Building Bazley's bound for ¹Σ⁺, ³Σ⁺ and ³Π in two electrons on charges 2 and 1/2 at R = 0.8 bohr

Two electrons move in the continuum around fixed point charges: X(1) and X(2) are a distance R apart, where R = 0.8. In atomic units Ĥ = h₁ + h₂ + 1/r₁₂, with h = −∇²/2 − 2/r_X(1) − (1/2)/r_X(2). Energies omit the Coulomb energy among the centres, 1/0.8 = 1.25. The point group is C∞v, of whose rotations about the z axis only multiples of 45° are used to sort the states. In each of the sectors ¹Σ⁺ (totally symmetric), ³Σ⁺ and ³Π (transforming like x), the levels are E₀ ≤ E₁ ≤ …, with each multiplet counted once. Which configurations carry the lower bound on E₀?

Bounds are rounded outwards (lower ones down, upper ones up). Gaps and percentages come from the printed numbers.

The states of h below −0.17 are counted by the eigenvalues above 1 of its Birman–Schwinger kernel. Expanding that in 1300 Sturmians, with a bound on the rest, shows that eigenvalue number 31 is at most 0.87, so there are only 30: 10×σ + 6×π + 3×δ + φ. Gaussian orbitals |i⟩ approximate those, and 5×σ + 3×π + δ more, marked °, allow for correlation. Bounds on their residuals prove h ≥ Σ eᵢ|i⟩⟨i| − 0.17(1 − P), where P projects on all 43. These are the main ones used below, with their radius about the centre of charge, their mean inverse distance from each kind of centre (which shows where they sit) and their e:

orbital | √⟨r²⟩ | ⟨1/r_X(1)⟩ | ⟨1/r_X(2)⟩ | e
1σ | 0.819 | 2.06 | 1.24 | −2.5874
2σ | 2.08 | 0.68 | 0.78 | −0.8348
1π | 2.27 | 0.59 | 0.56 | −0.7553
3σ | 2.83 | 0.56 | 0.44 | −0.7071
4σ | 5.2 | 0.29 | 0.32 | −0.3618
2π | 4.5 | 0.28 | 0.28 | −0.3486
3π | 5.5 | 0.27 | 0.26 | −0.3396
6σ | 6.1 | 0.26 | 0.22 | −0.3246
7σ | 9.5 | 0.16 | 0.17 | −0.2013
4π | 9.0 | 0.16 | 0.16 | −0.1959
6π | 10 | 0.15 | 0.15 | −0.1921
10σ | 11 | 0.15 | 0.13 | −0.1858
11σ° | 5.4 | 0.44 | 0.52 | −0.0423
7π° | 5.5 | 0.43 | 0.40 | −0.0351
12σ° | 5.2 | 0.53 | 0.44 | −0.0046
9π° | 1.4 | 1.58 | 1.01 | 1.4767
15σ° | 1.2 | 3.62 | 1.17 | 2.1913

Without repulsion a configuration has its bare energy, the sum of its e. A state with an electron outside P is only known to lie above −2.5874 − 0.17 = −2.7574, a ceiling on every bound from these orbitals. Bazley's projection restores part of the repulsion: by Cauchy–Schwarz, 1/r₁₂ is at least the operator that is (Q r₁₂ Q)⁻¹ on a set Q of configurations and 0 elsewhere, so that replacement lowers every level. A bound is set either by an eigenvalue of the matrix inside Q or by something left outside. Q starts from the lowest configuration. Each later step adds the lowest one outside if that holds the bound down, and otherwise the one that gains most at that step. The first few give a certificate: with their bare energies D on a diagonal and a rounded matrix M ≥ Q r₁₂ Q, completing squares in D + M⁻¹ − x leaves as many negative ones as there are eigenvalues below x. That is done with the exact M⁻¹ and shown rounded, without terms under 0.0005, and rounding M and x can leave it a little below the table's row for the same configurations. The conclusions use each table's last row, and not these short certificates.

¹Σ⁺ has 15·16/2 (σ⊗σ) + 9·10/2 (π⊗π) + 4·5/2 (δ⊗δ) + 1·2/2 (φ⊗φ) = 176 configurations. From above, 128 correlated Gaussians give −4.0030, which leaves 1.1718 to recover from bare (1σ)².

added to Q | its bare energy | bound set by | E₀ ≥ | recovered
(1σ)² | −2.5874 − 2.5874 = −5.1748 | Q's matrix | −4.2081 | 82.5%
1σ 3σ | −2.5874 − 0.7071 = −3.2945 | Q's matrix | −4.1879 | 84.2%
1σ 15σ° | −2.5874 + 2.1913 = −0.3961 | Q's matrix | −4.1663 | 86.1%
1σ 12σ° | −2.5874 − 0.0046 = −2.5920 | Q's matrix | −4.1538 | 87.1%
1σ 6σ | −2.5874 − 0.3246 = −2.9120 | Q's matrix | −4.1431 | 88.0%
1σ 10σ | −2.5874 − 0.1858 = −2.7732 | Q's matrix | −4.1329 | 88.9%
(9π°)² | 1.4767 + 1.4767 = 2.9534 | Q's matrix | −4.1269 | 89.4%
all 176 |  | Q's matrix | −4.0509 | 95.9%

For the first three, with x = −4.168:

rows of M | rows of M⁻¹, to four decimals | diagonal of D + M⁻¹ − x
1.035  −0.284  −0.160 | 1.0244  0.1190  0.1657 | 0.0176
−0.284  2.688  −0.174 | 0.1190  0.3896  0.0779 | 1.2631
−0.160  −0.174  1.114 | 0.1657  0.0779  0.9336 | 4.7055

The quadratic form is about 4.706(v₃ + 0.035v₁ + 0.017v₂)² + 1.262(v₂ + 0.092v₁)² + 0.0011v₁². Outside Q nothing is below 1σ 2σ at −3.4222, so E₀ ≥ −4.168, against the table's −4.1663.

³Σ⁺ has 15·14/2 (σ⊗σ) + 9·8/2 (π⊗π) + 4·3/2 (δ⊗δ) = 147 configurations. From above, 256 correlated Gaussians give −2.9391, which leaves 0.4831 to recover from bare 1σ 2σ.

added to Q | its bare energy | bound set by | E₀ ≥ | recovered
1σ 2σ | −2.5874 − 0.8348 = −3.4222 | 1σ 3σ | −3.2945 | 26.4%
1σ 3σ | −2.5874 − 0.7071 = −3.2945 | Q's matrix | −2.9648 | 94.7%
2σ 3σ | −0.8348 − 0.7071 = −1.5419 | Q's matrix | −2.9625 | 95.2%
1σ 11σ° | −2.5874 − 0.0423 = −2.6297 | Q's matrix | −2.9607 | 95.5%
1σ 12σ° | −2.5874 − 0.0046 = −2.5920 | Q's matrix | −2.9591 | 95.9%
1σ 15σ° | −2.5874 + 2.1913 = −0.3961 | Q's matrix | −2.9577 | 96.1%
1σ 7σ | −2.5874 − 0.2013 = −2.7887 | Q's matrix | −2.9563 | 96.4%
all 147 |  | Q's matrix | −2.9416 | 99.5%

For the first three, with x = −2.965:

rows of M | rows of M⁻¹, to four decimals | diagonal of D + M⁻¹ − x
2.16  −0.10  −0.28 | 0.4686  0.0184  0.0366 | 0.0114
−0.10  2.75  −0.10 | 0.0184  0.3647  0.0115 | 0.0352
−0.28  −0.10  3.63 | 0.0366  0.0115  0.2786 | 1.7017

The quadratic form is about 1.702(v₃ + 0.022v₁ + 0.007v₂)² + 0.0351(v₂ + 0.516v₁)² + 0.0012v₁². Outside Q nothing is below 1σ 4σ at −2.9492, so E₀ ≥ −2.965, against the table's −2.9625.

³Π has 15·9 (σ⊗π) + 9·4 (π⊗δ) + 4·1 (δ⊗φ) = 175 configurations. From above, 256 correlated Gaussians give −2.8849, which leaves 0.4578 to recover from bare 1σ 1π.

added to Q | its bare energy | bound set by | E₀ ≥ | recovered
1σ 1π | −2.5874 − 0.7553 = −3.3427 | 1σ 2π | −2.9360 | 88.8%
1σ 2π | −2.5874 − 0.3486 = −2.9360 | 1σ 3π | −2.9270 | 90.8%
1σ 3π | −2.5874 − 0.3396 = −2.9270 | Q's matrix | −2.9072 | 95.1%
1π 3σ | −0.7553 − 0.7071 = −1.4624 | Q's matrix | −2.9044 | 95.7%
1σ 7π° | −2.5874 − 0.0351 = −2.6225 | Q's matrix | −2.9021 | 96.2%
1σ 9π° | −2.5874 + 1.4767 = −1.1107 | Q's matrix | −2.9008 | 96.5%
1σ 6π | −2.5874 − 0.1921 = −2.7795 | Q's matrix | −2.8997 | 96.8%
all 175 |  | Q's matrix | −2.8874 | 99.5%

For the first four, with x = −2.908:

rows of M | rows of M⁻¹, to four decimals | diagonal of D + M⁻¹ − x
2.30  −0.09  −0.66  −0.27 | 0.4554  0.0083  0.0575  0.0321 | 0.0207
−0.09  4.27  0.10  0.00 | 0.0083  0.2344  −0.0035  0.0006 | 0.2064
−0.66  0.10  5.19  0.04 | 0.0575  −0.0035  0.2000  0.0020 | 0.1810
−0.27  0.00  0.04  3.76 | 0.0321  0.0006  0.0020  0.2682 | 1.7138

The quadratic form is about 1.714(v₄ + 0.019v₁ + 0.001v₃)² + 0.206(v₂ + 0.040v₁ − 0.017v₃)² + 0.181(v₃ + 0.318v₁)² + 0.0014v₁². Outside Q nothing is below 1σ 4π at −2.7833, so E₀ ≥ −2.908, against the table's −2.9044.

Taking out of the full Q every configuration with an orbital of one symmetry lowers the bounds by:

orbitals | ¹Σ⁺ | ³Σ⁺ | ³Π
σ | 1.1239 (to bare (1σ)²) | 0.4806 (to bare 1σ 2σ) | 0.4553 (to bare 1σ 1π)
π | 0.0365 | 0.0047 | 0.4553 (to bare 1σ 1π)
δ | 0.0007 | 0.0001 | 0.0038
φ | under 0.0001 | unused | under 0.0001

The full bounds took 19 s. In the vector that attains each (uncertified), the slack comes from the projected repulsion and from replacing h by e. Those two parts reach from the unrounded bound up to that vector's own true energy, and so need not add up to the gap to the Gaussians' upper bound. That gap is also given relative to the ionization energy (the ion's ground energy, from a separate trial function, less this level's upper bound: −2.587 + 4.003 = 1.416 for ¹Σ⁺, −2.587 + 2.939 = 0.352 for ³Σ⁺, −2.587 + 2.884 = 0.297 for ³Π).

sector | leading weights | true − projected repulsion | ⟨h₁ + h₂⟩ − bare | gap
¹Σ⁺ | (1σ)² 0.960, 1σ 3σ 0.021 | 1.0808 − 1.0283 = 0.0525 | 0.0031 | 0.0479 (3.4%)
³Σ⁺ | 1σ 2σ 0.637, 1σ 3σ 0.247, 1σ 4σ 0.084 | 0.3895 − 0.3877 = 0.0018 | 0.0034 | 0.0025 (0.71%)
³Π | 1σ 1π 0.831, 1σ 3π 0.154, 1σ 7π° 0.0055 | 0.3814 − 0.3795 = 0.0019 | 0.0022 | 0.0025 (0.84%)